Weighted clusters for the spin-1/2 XXZ model on the ruby lattice with the diameters of its hexagons, J = (1, 1, 1), Δ = 0.5

Spins 1/2 sit on the infinite ruby lattice with the diameters of its hexagons. Its 2D cell has six sites (A1 to A6), and A3(0,1) is A3 shifted by (0,1) cells. Each cell's 15 bonds form three symmetry classes:
class 1, J₁ = 1: A1–A4, A1–A5, A2–A3, A2–A6, A3–A6, A4–A5 (making triangles)
class 2, J₂ = 1: A1–A2, A1–A3(0,1), A2–A4(−1,0), A3–A5(−1,0), A4–A6(0,1), A5–A6 (making hexagons)
class 3, J₃ = 1: A1–A6(−1,1), A2–A5(−1,1), A3–A4(−1,−1) (diameters, making dimers)
H = Σ J (SˣᵢSˣⱼ + SʸᵢSʸⱼ + Δ SᶻᵢSᶻⱼ) counts each bond once, with Δ = 0.5 and ħ = 1. Bound the ground-state energy per site, e.

Bounds are rounded outwards (lower ones down, upper ones up). Unless stated otherwise, gaps and percentages come from the printed numbers.

Let t₁, t₂, t₃ be the means of ⟨SˣSˣ + SʸSʸ⟩ over each class and z₁, z₂, z₃ those of ⟨SᶻSᶻ⟩ over each class. Then e = t₁ + t₂ + 0.5 t₃ + 0.5 z₁ + 0.5 z₂ + 0.25 z₃. One bond splits by its total Sᶻ, with levels −0.625, 0.375, 0.125. Term by term, e ≥ −(5/2) × 0.625 = −1.5625.

Any state bounds e from above. These repeat a unit along the given cell vectors, perhaps with commuting or disjoint gates on top, so that interval arithmetic can evaluate them on the infinite lattice.
optimized unit | repeated by | e ≤
18 unentangled spins | (1,1) (1,−2) | −0.5 + 10⁻⁶
18 spins with 45 commuting gates exp(−iθSᶻSᶻ), one a bond, in local axes | (1,1) (1,−2) | −0.5797
one 13-site and one 11-site cluster | (2,0) (0,2) | −0.5563
one 16-site and one 2-site cluster joined by three 4-site gates | (1,1) (1,−2) | −0.5888

For Anderson's cluster bound, spread one cell's total couplings, 6 for t₁, 6 for t₂, 3 for t₃, 3 for z₁, 3 for z₂ and 1.5 for z₃, over the matching terms in a cluster, to make an operator W. Averaged over its symmetry copies, ⟨W⟩ = 6e in the ground state, so e ≥ λ/6 for its lowest eigenvalue λ. The weights can be tuned, and other terms added with weights that cancel over equivalent places, since neither changes that average. These are five of 38 clusters tried with tuned weights, each the best trade-off of bound and simplicity in its size range, except IV, picked as a weaker contrast:
I, A1 with its five neighbours and two further sites: A1, A6(−1,1), A4, A5, A2, A3(0,1), A4(−1,0), A5(−1,1)
II, a square with two of its ten neighbours and four further sites: A1, A2, A5(−1,1), A6(−1,1), A3(0,1), A4(−1,0), A1(−1,0), A2(0,1), A5(−1,0), A6(0,1)
III, A1 with its five neighbours and six further sites: A1, A6(−1,1), A4, A5, A2, A3(0,1), A4(−1,0), A5(−1,1), A6, A6(0,1), A3, A2(0,1)
IV, a class-1 triangle with its nine neighbours: A1, A4, A5, A2(1,−1), A3(1,1), A6(−1,1), A2, A6, A2(1,0), A3(1,0), A3(0,1), A6(0,1)
V, a square with its ten neighbours: A1, A2, A6, A5, A3, A4, A3(1,0), A3(0,1), A4(−1,0), A4(0,−1), A1(1,−1), A2(1,−1), A5(−1,1), A6(−1,1)

The table has certified lower bounds on e, with the number of free weights in brackets. The gap is from a row's best bound to the best trial state's energy, relative to that energy's magnitude, 0.5888.
cluster | sites | bonds by class | equal weights | tuned weights | added pair terms | added four-site terms | gap | seconds
I | 8 | 3+6+3 | −0.7427 | −0.6588 (8) | −0.6557 (14) | −0.6554 (74) | 11% | 1
II | 10 | 6+6+3 | −0.7427 | −0.6553 (6) | −0.6553 (8) | not run | 11% | 0.8
III | 12 | 9+8+3 | −0.7028 | −0.6473 (16) | −0.6396 (46) | not run | 8.6% | 5
IV | 12 | 6+6+3 | −0.7780 | −0.6606 (2) | −0.6604 (4) | not run | 12% | 1
V | 14 | 6+12+6 | −0.6784 | −0.6421 (10) | −0.6367 (24) | not run | 8.1% | 10
On V, tuned weights close 41% of the gap from −0.6784 and added pair terms 6.0%. The 10 sites of II beat the 12 of IV by 0.0051.

Number the sites of V from 1 to 14. Each row's terms share its weight evenly.
for | terms | equal weight | mean in a ground state of that W | tuned weight
t₁ | 1–4, 2–3 | 2 | 0.013 | 2.4
t₁ | 1–6, 2–5, 3–5, 4–6 | 4 | −0.236 | 3.6
t₂ | 1–2, 3–4 | 1 | −0.248 | 3.7
t₂ | 1–8, 2–9, 3–10, 4–7 | 2 | −0.260 | 2.9
t₂ | 7–11, 8–13, 9–14, 10–12 | 2 | −0.312 | −0.4
t₂ | 11–12, 13–14 | 1 | −0.312 | −0.2
t₃ | 1–14, 2–13, 3–11, 4–12 | 2 | −0.260 | 3.1
t₃ | 7–10, 8–9 | 1 | −0.312 | −0.1
z₁ | 1–4, 2–3 | 1 | 0.0002 | 1.6
z₁ | 1–6, 2–5, 3–5, 4–6 | 2 | −0.101 | 1.4
z₂ | 1–2, 3–4 | 0.5 | −0.078 | 0.5
z₂ | 1–8, 2–9, 3–10, 4–7 | 1 | −0.079 | 1.5
z₂ | 7–11, 8–13, 9–14, 10–12 | 1 | −0.107 | 0.7
z₂ | 11–12, 13–14 | 0.5 | −0.107 | 0.3
z₃ | 1–14, 2–13, 3–11, 4–12 | 1 | −0.079 | 1.3
z₃ | 7–10, 8–9 | 0.5 | −0.107 | 0.2
Equal weights let t₁ be −0.236 on 1–6 but 0.013 on the equivalent 1–4. Tuning gives these two terms the weights 0.90 and 1.2, and both means become −0.127 in a mixture of the tuned W's lowest states. For total Sᶻ = 0, 1, 2, 3, 4, W's lowest levels are −3.8528, −3.8046, −3.7091, −3.5470, −3.1627, and no other sector goes below the least of them. With these rounded weights, interval Cholesky factorization proves W ≥ −3.8529, so e ≥ −0.6422. The table's −0.6421 comes from a separate certificate, with the weights tuned to seven decimals.

That optimum still tells apart operators that the lattice makes equivalent. Added terms equalize the sets (a), (b) and (c) in turn, each the best of up to four tried, using three of the 14 further free weights.
set | added terms | mean just before its turn | weight
(a) | SˣSˣ + SʸSʸ on 1–10, 2–7, 3–8, 4–9 | −0.091 | 0.2
(a) | SˣSˣ + SʸSʸ on 5–12, 5–14, 6–11, 6–13 | −0.125 | −0.2
(b) | Sᶻ₁Sᶻ₁₁, Sᶻ₂Sᶻ₁₂, Sᶻ₄Sᶻ₁₃, Sᶻ₃Sᶻ₁₄ | −0.013 | 0.6
(b) | Sᶻ₅Sᶻ₇, Sᶻ₅Sᶻ₈, Sᶻ₆Sᶻ₉, Sᶻ₆Sᶻ₁₀ | −0.029 | −0.6
(c) | Sᶻ₁Sᶻ₃, Sᶻ₂Sᶻ₄ | 0.013 | 0.5
(c) | Sᶻ₅Sᶻ₉, Sᶻ₅Sᶻ₁₀, Sᶻ₆Sᶻ₇, Sᶻ₆Sᶻ₈ | 0.004 | −0.5
The 16 earlier weights are now 2.2, 3.8, 3.4, 3, −0.4, 0, 3.1, −0.1, 1.7, 1.3, 0.8, 1.3, 0.8, 0.1, 1.3, 0.2. With this rounding, W ≥ −3.8454, so e ≥ −0.6409, a gain of 0.0013. With unrounded weights, the three steps bring 51%, 18% and 30% of the gain (99% in all, owing to rounding). The table's −0.6367 comes from a separate certificate, with all 24 free weights tuned to seven decimals.

The best lower bound is the table's entry for V with added pair terms, whose certificate isn't printed. So −0.6367 ≤ e ≤ −0.5888, which is 0.0888 to 0.1367 below the unentangled state's −0.5. Diagonalizing 12 sites with periods (1,0) (1,−2) gives an uncertified −0.5908.
uncertified mean | optimum of cluster V | best trial state | difference × coefficient in e
t₁ | −0.1253 | −0.1086 | 0.0167
t₂ | −0.2870 | −0.2835 | 0.0035
t₃ | −0.2867 | −0.2724 | 0.0072
z₁ | −0.0355 | −0.0202 | 0.0077
z₂ | −0.0844 | −0.0696 | 0.0074
z₃ | −0.0841 | −0.0627 | 0.0054
The last column adds up to 0.0479, which is cluster V's gap.

Retuning cluster III, without added terms, at other values of Δ gives these bounds, beside some of its uncertified means:
Δ | e ≥ | z₁ | z₂ | z₃
−0.1 | −0.5645 | −0.02 | −0.06 | −0.06
0.1 | −0.5877 | −0.03 | −0.07 | −0.07
0.3 | −0.6150 | −0.03 | −0.08 | −0.08
0.7 | −0.6853 | −0.05 | −0.10 | −0.11
0.9 | −0.7295 | −0.06 | −0.12 | −0.12
1.3 | −0.8358 | −0.07 | −0.15 | −0.15
Used as a trial state at another Δ, the original ground state has energy e + (z₁ + z₂ + 0.5 z₃)(Δ − 0.5), which can't be below that row's bound. Since e ≤ −0.5888, Δ = 1.3 gives z₁ + z₂ + 0.5 z₃ ≥ (−0.8358 + 0.5888)/0.8 ≥ −0.309 and Δ = −0.1 gives z₁ + z₂ + 0.5 z₃ ≤ (−0.5645 + 0.5888)/(−0.6) ≤ −0.040.